Mean-field theory and entanglement in the transverse-field Ising model on an open chain of four sites

Each site has a spin ½ with Pauli matrices X, Y, Z, and a string is a product of these. Is the lowest energy of a product of single-site states also a lower bound on the lowest eigenvalue E₀?
  (a) H = −2Z₁Z₂ − 2Z₂Z₃ − 2Z₃Z₄ − 3X₁ − 3X₂ − 3X₃ − 3X₄
  (b) H = −2Z₁Z₂ − Z₂Z₃ − 2Z₃Z₄ − X₁ − 2X₂ − 2X₃ − X₄

Bounds are rounded outwards (lower ones down, upper ones up). Percentages come from the rounded numbers as printed.

(a) Such a product, with Bloch vectors (xᵢ, yᵢ, zᵢ), has the energy E = −2z₁z₂ − 2z₂z₃ − 2z₃z₄ − 3x₁ − 3x₂ − 3x₃ − 3x₄. Each vector has length at most 1, so with one Lagrange multiplier for each site,
  L = 4(x₁² + z₁²) + 4(x₂² + z₂²) + 4(x₃² + z₃²) + 4(x₄² + z₄²) ≤ 16,
and completing the squares gives
  2E + L + 9 = (2z₁ − z₂)² + (−z₃ + 2z₄)² + (1/3)(3z₂ − 2z₃)² + (5/3)z₃² + (1/4)(4x₁ − 3)² + (1/4)(4x₂ − 3)² + (1/4)(4x₃ − 3)² + (1/4)(4x₄ − 3)².
So every product of single-site states, and every mixture of them, has E ≥ −(16 + 9)/2 = −25/2 = −12.5.

Now allow entanglement, and start from the state with X₁ = X₂ = X₃ = X₄ = 1. With c = cos θ and s = sin θ, U = exp(iθG/2) has U†PU = cP + i·sPG if P anticommutes with G. Apply U in turn for
  G = Y₂Z₃, c₁ = 24/25, s₁ = 7/25
  G = Z₃Y₄, c₂ = 24/25, s₂ = 7/25
  G = Y₁Z₂, c₃ = 24/25, s₃ = 7/25
Only products of the fixed strings have nonzero means in the starting state, so ⟨Z₁Z₂⟩ = s₃ = 7/25, ⟨Z₂Z₃⟩ = s₁ = 7/25, ⟨Z₃Z₄⟩ = s₂ = 7/25, ⟨X₁⟩ = c₃ = 24/25, ⟨X₂⟩ = c₁c₃ = 576/625, ⟨X₃⟩ = c₁c₂ = 576/625, ⟨X₄⟩ = c₂ = 24/25. This gives ⟨H⟩ = −2·(7/25) − 2·(7/25) − 2·(7/25) − 3·(24/25) − 3·(576/625) − 3·(576/625) − 3·(24/25) = −12.9696. That is 3.8% deeper than the bound on products. So mean-field theory gives no lower bound, and every ground state is entangled.

On any set of mutually anticommuting strings P, Σ⟨P⟩² ≤ 1, because the operator Σ⟨P⟩P has the mean Σ⟨P⟩² and squares to that same number. These inequalities can be added with weights. The weighted sets
  3 × {Z₁Z₂, X₁}
  1 × {Z₁Z₂, X₂}
  2 × {Z₂Z₃, X₂}
  2 × {Z₂Z₃, X₃}
  1 × {Z₃Z₄, X₃}
  3 × {Z₃Z₄, X₄}
add up to 4⟨Z₁Z₂⟩² + 4⟨Z₂Z₃⟩² + 4⟨Z₃Z₄⟩² + 3⟨X₁⟩² + 3⟨X₂⟩² + 3⟨X₃⟩² + 3⟨X₄⟩² ≤ 12. By Cauchy–Schwarz, with each squared coupling divided by its coefficient in that sum,
  ⟨H⟩² ≤ 12·(4/4 + 4/4 + 4/4 + 9/3 + 9/3 + 9/3 + 9/3) = 180,
so all states have ⟨H⟩ ≥ −6√5 ≥ −13.4165.

Hence −13.4165 ≤ E₀ ≤ −12.9696, a gap of 3.4% of the trial energy's depth below the spectrum's mean (at 0). Numerically (uncertified) E₀ ≈ −13.0078, so the lower bound has 91% of the slack.

(b) Here E = −2z₁z₂ − z₂z₃ − 2z₃z₄ − x₁ − 2x₂ − 2x₃ − x₄. With
  L = 2(x₁² + z₁²) + (7/2)(x₂² + z₂²) + (7/2)(x₃² + z₃²) + 2(x₄² + z₄²) ≤ 11,
we have
  2E + L + 23/7 = 2(z₁ − z₂)² + 2(−z₃ + z₄)² + (1/2)(2x₁ − 1)² + (1/2)(2x₄ − 1)² + (1/6)(3z₂ − 2z₃)² + (5/6)z₃² + (1/14)(7x₂ − 4)² + (1/14)(7x₃ − 4)².
So every product of single-site states has E ≥ −(11 + 23/7)/2 = −50/7 ≥ −7.1429.

Now allow entanglement, and start from the state with X₁ = X₂ = X₃ = X₄ = 1. Apply U in turn for
  G = Y₃Z₄, c₁ = 4/5, s₁ = 3/5
  G = Z₁Y₂, c₂ = 4/5, s₂ = 3/5
  G = Z₂Y₃, c₃ = 40/41, s₃ = 9/41
Then ⟨Z₁Z₂⟩ = s₂ = 3/5, ⟨Z₂Z₃⟩ = c₁s₃ = 36/205, ⟨Z₃Z₄⟩ = s₁c₃ = 24/41, ⟨X₁⟩ = c₂ = 4/5, ⟨X₂⟩ = c₂c₃ = 32/41, ⟨X₃⟩ = c₁c₃ = 32/41, ⟨X₄⟩ = c₁ = 4/5. This gives ⟨H⟩ = −2·(3/5) − 36/205 − 2·(24/41) − 4/5 − 2·(32/41) − 2·(32/41) − 4/5 = −298/41 ≤ −7.2682. That is 1.8% deeper than the bound on products, so the ground state is entangled.

The weighted sets
  3 × {Z₁Z₂, X₁}
  4 × {Z₁Z₂, X₂}
  2 × {Z₂Z₃, X₂}
  2 × {Z₂Z₃, X₃}
  4 × {Z₃Z₄, X₃}
  3 × {Z₃Z₄, X₄}
add up to 7⟨Z₁Z₂⟩² + 4⟨Z₂Z₃⟩² + 7⟨Z₃Z₄⟩² + 3⟨X₁⟩² + 6⟨X₂⟩² + 6⟨X₃⟩² + 3⟨X₄⟩² ≤ 18. By Cauchy–Schwarz,
  ⟨H⟩² ≤ 18·(4/7 + 1/4 + 4/7 + 1/3 + 4/6 + 4/6 + 1/3) = 855/14,
so all states have ⟨H⟩ ≥ −7.8149.

Hence −7.8149 ≤ E₀ ≤ −7.2682, a gap of 7.5% of the trial energy's depth below the spectrum's mean (at 0). Numerically E₀ ≈ −7.4029, so the lower bound has 75% of the slack.